Heat-bath dynamics of sequences of 5 letters with forbidden neighbours

Each site of an infinite chain holds one of a, b, c, d, e. There may be no string be, cd, ce, dc, dd, eb, ec or ee. All allowed configurations have equal weight. At rate 1 each site is redrawn given all the others. Bound the generator's gap Δ in equilibrium.

All bounds are rounded outwards (lower ones down, upper ones up). The percentage width comes from the printed bounds, as does the percentage after “at least”, which is rounded down.

Minus the generator is H = Σhᵢ, with projectors hᵢ = 1 − (conditional average over site i). In each context, with a dot for that site, the odds of a:b:c:d:e are
1:1:1:1:1 in a·a
1:1:1:1:0 in a·b b·a b·b
1:1:1:0:0 in a·c b·c c·a c·b c·c
1:1:0:0:1 in a·d d·a d·d
1:0:0:1:0 in a·e b·e e·a e·b e·e
1:1:0:0:0 in b·d c·d d·b d·c
Elsewhere its value is forced.
The moves connect all fillings of 2 or more sites, so only constants are invariant.

Path coupling gives Δ ≥ κ if a one-site difference between two copies always heals faster, by κ, than it spreads. The same update rule extends to forbidden configurations, so the copies may pass through those. The difference heals at rate 1, and spreads at the total variation by which it shifts a neighbour's law. When the site beyond is a, b, c, d, e, that is:
difference | either side | worst total
a/b | 1/5, 0, 0, 1/3, 0 | 2/3
a/c | 2/5, 1/4, 0, 1/3, 1/2 | 1
a/d | 2/5, 1/2, 1/3, 0, 1/2 | 1
a/e | 3/5, 1/2, 2/3, 2/3, 0 | 4/3
b/c | 1/4, 1/4, 0, 0, 1/2 | 1
b/d | 1/2, 1/2, 1/3, 1/3, 1/2 | 1
b/e | 1/2, 1/2, 2/3, 1/2, 0 | 4/3
c/d | 1/3, 1/3, 1/3, 1/3, 0 | 2/3
c/e | 2/3, 2/3, 2/3, 1/2, 1/2 | 4/3
d/e | 2/3, 1/2, 1/2, 2/3, 1/2 | 4/3
So κ = 1 − 4/3 = −1/3, which fails.

On 2 free sites (in parentheses) between fixed ones, the slowest blocks of H are
a(17 fillings, from aa)a: eigenvalues 0, 0.514, 0.595, 0.796, 0.931, …
b(aa,ad,ba,bd,ca,da)e (and 1 more with this spectrum): [[5,−2,−1,0,−1,−1], [−2,4,0,−2,0,0], [−1,0,5,−2,−1,−1], [0,−2,−2,4,0,0], [−1,0,−1,0,3,−1], [−1,0,−1,0,−1,3]]/4, eigenvalues 0, 1/2, 1 (×2), 3/2, 2
c(aa,ab,ae,ba,bb,ca,cb)d (and 1 more with this spectrum): [[8,−2,−2,−2,0,−2,0], [−2,8,−2,0,−2,0,−2], [−2,−2,4,0,0,0,0], [−2,0,0,7,−3,−2,0], [0,−2,0,−3,7,0,−2], [−2,0,0,−2,0,7,−3], [0,−2,0,0,−2,−3,7]]/6, characteristic polynomial x(x − 1)²(x − 2)²(9x² − 18x + 7), eigenvalues 0, (3 − √2)/3, 1 (×2), (3 + √2)/3, 2 (×2)
d(aa,ab,ae,ba,bb,ea)d: [[8,−2,−2,−2,0,−2], [−2,7,−2,0,−3,0], [−2,−2,4,0,0,0], [−2,0,0,7,−3,−2], [0,−3,0,−3,6,0], [−2,0,0,−2,0,4]]/6, eigenvalues 0, 1/2, 2/3, 4/3, 3/2, …
e(aa,ad,da)e: [[2,−1,−1], [−1,1,0], [−1,0,1]]/2, eigenvalues 0, 1/2, 3/2

The transfer matrix on a, b, c, d, e is [[1,1,1,1,1], [1,1,1,1,0], [1,1,1,0,0], [1,1,0,0,1], [1,0,0,1,0]]. From x⁵ − 3x⁴ − 4x³ + 5x² + 3x − 1 = 0 its top eigenvalue is 3.664, with eigenvector (1, 0.8782, 0.7051, 0.6344, 0.4461). Unrounded, these give P(a) = 0.34844, P(b) = 0.26876, P(c) = 0.17323, P(d) = 0.14023, P(e) = 0.06934.

Upper bounds. A test function Σₓe^(ikx)uₓ gives Δ ≤ f/S, its Dirichlet form over its variance, per site. Below, [w] is 1 where the string w occurs and 0 elsewhere. For u = [d] − [e] at k = π, f sums probability × rate × |change|² over one direction of each move that contributes: a(d→a)a 0.02596 × 1/5 × 1; a(d→a)b 0.02280 × 1/4 × 1; a(d→a)e 0.01158 × 1/2 × 1; a(d→b)a 0.02596 × 1/5 × 1; a(d→b)b 0.02280 × 1/4 × 1; a(d→c)a 0.02596 × 1/5 × 1; a(d→c)b 0.02280 × 1/4 × 1; a(e→a)a 0.02596 × 1/5 × 1; a(e→a)d 0.01647 × 1/3 × 1; a(e→b)a 0.02596 × 1/5 × 1; a(e→b)d 0.01647 × 1/3 × 1; a(e→c)a 0.02596 × 1/5 × 1; a(e→d)a 0.02596 × 1/5 × 4; b(d→a)a 0.02280 × 1/4 × 1; b(d→a)b 0.02002 × 1/4 × 1; b(d→a)e 0.01017 × 1/2 × 1; b(d→b)a 0.02280 × 1/4 × 1; b(d→b)b 0.02002 × 1/4 × 1; b(d→c)a 0.02280 × 1/4 × 1; b(d→c)b 0.02002 × 1/4 × 1; d(e→a) 0.02691 × 1/3 × 1; d(e→b) 0.02691 × 1/3 × 1; e(d→a) 0.02691 × 1/2 × 1. S is the Fourier sum of the covariances at all distances, and both come from unrounded values. The best few distinct bounds from each length of string, with k the best multiple of π/2 or π/3 for each u:
u | mean | covariance at distance 0, 1, … | k | S | f | Δ ≤
[d] | 0.140 | 0.121, −0.0197, 0.0117 | π | 0.1922 | 0.09431 | 0.491
[b] − [d] | 0.129 | 0.392, −0.0491, 0.0371 | π | 0.592 | 0.317 | 0.536
[c] − [e] | 0.104 | 0.232, 0.0365, 0.0219 | 0 | 0.3597 | 0.1845 | 0.513
[d] − [e] | 0.0709 | 0.205, −0.0589, 0.0220 | π | 0.3903 | 0.1544 | 0.396
[ae] | 0.0424 | 0.0406, −0.00180, 0.00136 | π | 0.04728 | 0.04520 | 0.957
[de] | 0.0269 | 0.0262, −0.000724, 0.00128 | π | 0.0310 | 0.0314 | 1.02
Optimizing u on 2, 3, 4 sites (12, 46, 167 parameters, 0.1 s) gives Δ ≤ 0.347, 0.334, 0.333 at k = π.

Lower bounds. Let εₘ be the least nonzero level of m consecutive terms with the worst fixed boundary. Terms more than 1 apart commute, so their products are ≥ 0, and ‖h‖ ≤ 1. Squaring the block and adding its translates, as Knabe did, then gives Δ ≥ (mεₘ − 1)/(m − 1). Gosset and Mozgunov's weights j(m + 1 − j) on the terms give (25/21)(ε₄ − 1/5) at m = 4. More flexibly, a semidefinite program makes Σᵢⱼhᵢhⱼ/(m − |i − j|) − γΣhᵢ/m + Y⊗1 − 1⊗Y ≥ 0 on the block, where Y acts on the excited states of m − 1 terms, within each class of strings that they connect. Over all translates Y cancels and only distant products are missing, so H² ≥ γH and Δ ≥ γ.
m | largest matrix | εₘ ≥ | that boundary | Knabe | Gosset–Mozgunov | unknowns in Y | γ | seconds
2 | 17 | 1/2 | b…e | none | none | 61 | 0.0695 | 0.2
3 | 63 | 0.4279 | a…a | 0.141 | 0.177 | 1098 | 0.311 | 0.9
4 | 230 | 0.3982 | a…a | 0.1976 | 0.235 | – | not run | 0.2

What mattered at m = 3. Each version of that inequality is limited by a worst block state (uncertified), whose products at distance 0, 1, … add up to about the best γ, in units of its energy. With Y = 0 it has 24, 52, 24% of its energy on successive terms, whereas Y forces equal shares.
version | % of its energy in the leading contexts | products by distance | γ
Y = 0 | a·a: 42, a·b: 9, b·a: 9, a·d: 6, the rest: 34 | 1.000, −0.863, 0.032 | 0.168
no products beyond distance 1 | a·a: 34, a·b: 9, b·a: 9, b·b: 9, the rest: 39 | 1.000, −0.875 | 0.125
full | a·a: 32, a·b: 11, b·a: 11, b·b: 8, the rest: 38 | 1.000, −0.724, 0.035 | 0.311

So 0.311 ≤ Δ ≤ 0.333, a width of 6.6% of the upper bound. The level ε₄ exceeds Δ by at least 19%.